Can HeH₂³⁺ as an uneven chain hold together at any size?

Nuclei 1–3, of charges 2, 1, 1, are fixed on the z axis at 0, a and 2.5a. An electron in ℝ³, at distances r₁, r₂, r₃ from them, has H = −½Δ − 2/r₁ − 1/r₂ − 1/r₃ in atomic units. Does its ground energy E(a), plus the nuclear repulsion, ever fall below He⁺'s −2? If the charges are multiplied by t, below which t* does some size fall under the scaled atom's −2t²?

Bounds are rounded outwards (lower ones down, upper ones up), with coefficients of −1/a² rounded up and sizes after "up to" rounded down. The gap comes from the printed bounds.

The point group is C∞v, and no two sites are equivalent. The repulsion is u/a with u = 2/1 + 1/1.5 + 2/2.5, which with exact distances is between 3.46 and 3.47. So HeH₂³⁺ can be bound only where B = a(−2 − E) exceeds u.

Large a. For any vector field F, ‖∇ψ + Fψ‖² ≥ 0 shows that E is above the least value of W = potential + ½div F − ½F². Take F radial, of size Z(1 − r²/(0.5a)²), within 0.5a of each nucleus Z, and zero elsewhere. There the other charges Z′, at distances xa, attract by at most Φ/a + Gr/a², with Φ = Σ Z′/x and G = Σ Z′/(x(x − 0.5)). So W ≥ −Z²/2 − Φ/a − Gr/a² + (Z²r²/2 − 2Zr)/(0.5a)². Minimizing over r leaves −Z²/2 − Φ/a − (2 + 0.25G/Z)²/(0.5a²). Outside, W is harmonic, and it jumps up on leaving a sphere, so it is no lower. With exact distances and Φ and G rounded up, E is above the least of these:
site 1: Φ = 1/1 + 1/2.5 ≈ 1.4 and G = 1/(1×0.5) + 1/(2.5×2) ≈ 2.2, giving −2 − 1.4/a − 10.4/a²;
site 2: Φ = 2/1 + 1/1.5 ≈ 2.67 and G = 2/(1×0.5) + 1/(1.5×1) ≈ 4.67, giving −0.5 − 2.67/a − 20.1/a²;
site 3: Φ = 1/1.5 + 2/2.5 ≈ 1.47 and G = 1/(1.5×1) + 2/(2.5×2) ≈ 1.07, giving −0.5 − 1.47/a − 10.3/a².

Small a. E rises with a (Lieb–Simon) from the united atom's −8, so B ≤ u up to a = 3.46/6 ≥ 0.57. Birman–Schwinger floors carry that on. They keep 6 shells of Sturmians a site, and overstate the attraction by giving all later shells the next one's strength, 1/7:
E(0.57) ≥ −4.4 covers a ≤ 3.46/2.4, so up to 1.4.
E(1.4) ≥ −3.12 covers a ≤ 3.46/1.12, so up to 3.
E(3) ≥ −2.69 covers a ≤ 3.46/0.69, so up to 5.
E(5) ≥ −2.62 covers a ≤ 3.46/0.62, so up to 5.5.
From 5.5 on, the large-a formula gives B ≤ 3.3 ≤ 3.46. So no size of this HeH₂³⁺ is bound. With 1, 2, 3 and 4 shells the steps only get to 1.3, 2.2, 3 and 3.8. It takes 4 steps with 6 shells (80 ms) and 3 steps with 8 shells (80 ms).

Charges times t, at size a/t, have t² times the energy and t³ times the repulsion, so t* = sup B/u. (Below it the cluster beats one atom and bare nuclei, though it may still break up in other ways.) The floors below use 20 shells, or where starred Neumann bracketing with a sphere around each nucleus. Between rows E rises, and a²E lies above its chord, being a minimum of functions linear in a. That gives a ceiling on B throughout the stretch from the row before. The last column, from Gaussians, is uncertified.
a | E ≥ | B ≤ | B ≤, throughout | B ≈
0.25 | −5.891 | 0.98 | 1.48 | 0.97
0.5 | −4.617 | 1.31 | 1.32 | 1.31
0.75 | −3.918 | 1.44 | 1.45 | 1.44
1 | −3.480 | 1.48 | 1.50 | 1.48
1.25 | −3.186 | 1.49 | 1.51 | 1.48
1.5 | −2.981 | 1.48 | 1.50 | 1.46
2 | −2.724 | 1.45 | 1.54 | 1.43
2.5 | −2.577 | 1.45 | 1.51 | 1.42
3 | −2.484 | 1.46 | 1.50 | 1.41
4 | −2.374 | 1.50 | 1.63 | 1.40
5 | −2.313 | 1.57 | 1.65 | 1.40
6 | −2.276 | 1.66 | 1.71 | 1.40
7.5 | −2.244 | 1.83 | 1.93 | 1.40
10 | −2.197* | 1.97 | 2.27 | 1.40
12.5 | −2.149* | 1.87 | 2.20 | 1.40
Beyond 12.5, the large-a formula gives B ≤ 2.24. At a = 1 a Sturmian trial function has E ≤ −3.475, so B reaches 1.47. The ceiling 2.27 comes from 7.5 ≤ a ≤ 10, where B is really about 1.40. So 1.47/3.47 ≤ t* ≤ 2.27/3.46, or t* is in [0.423, 0.657], a gap of 55% of the lower end.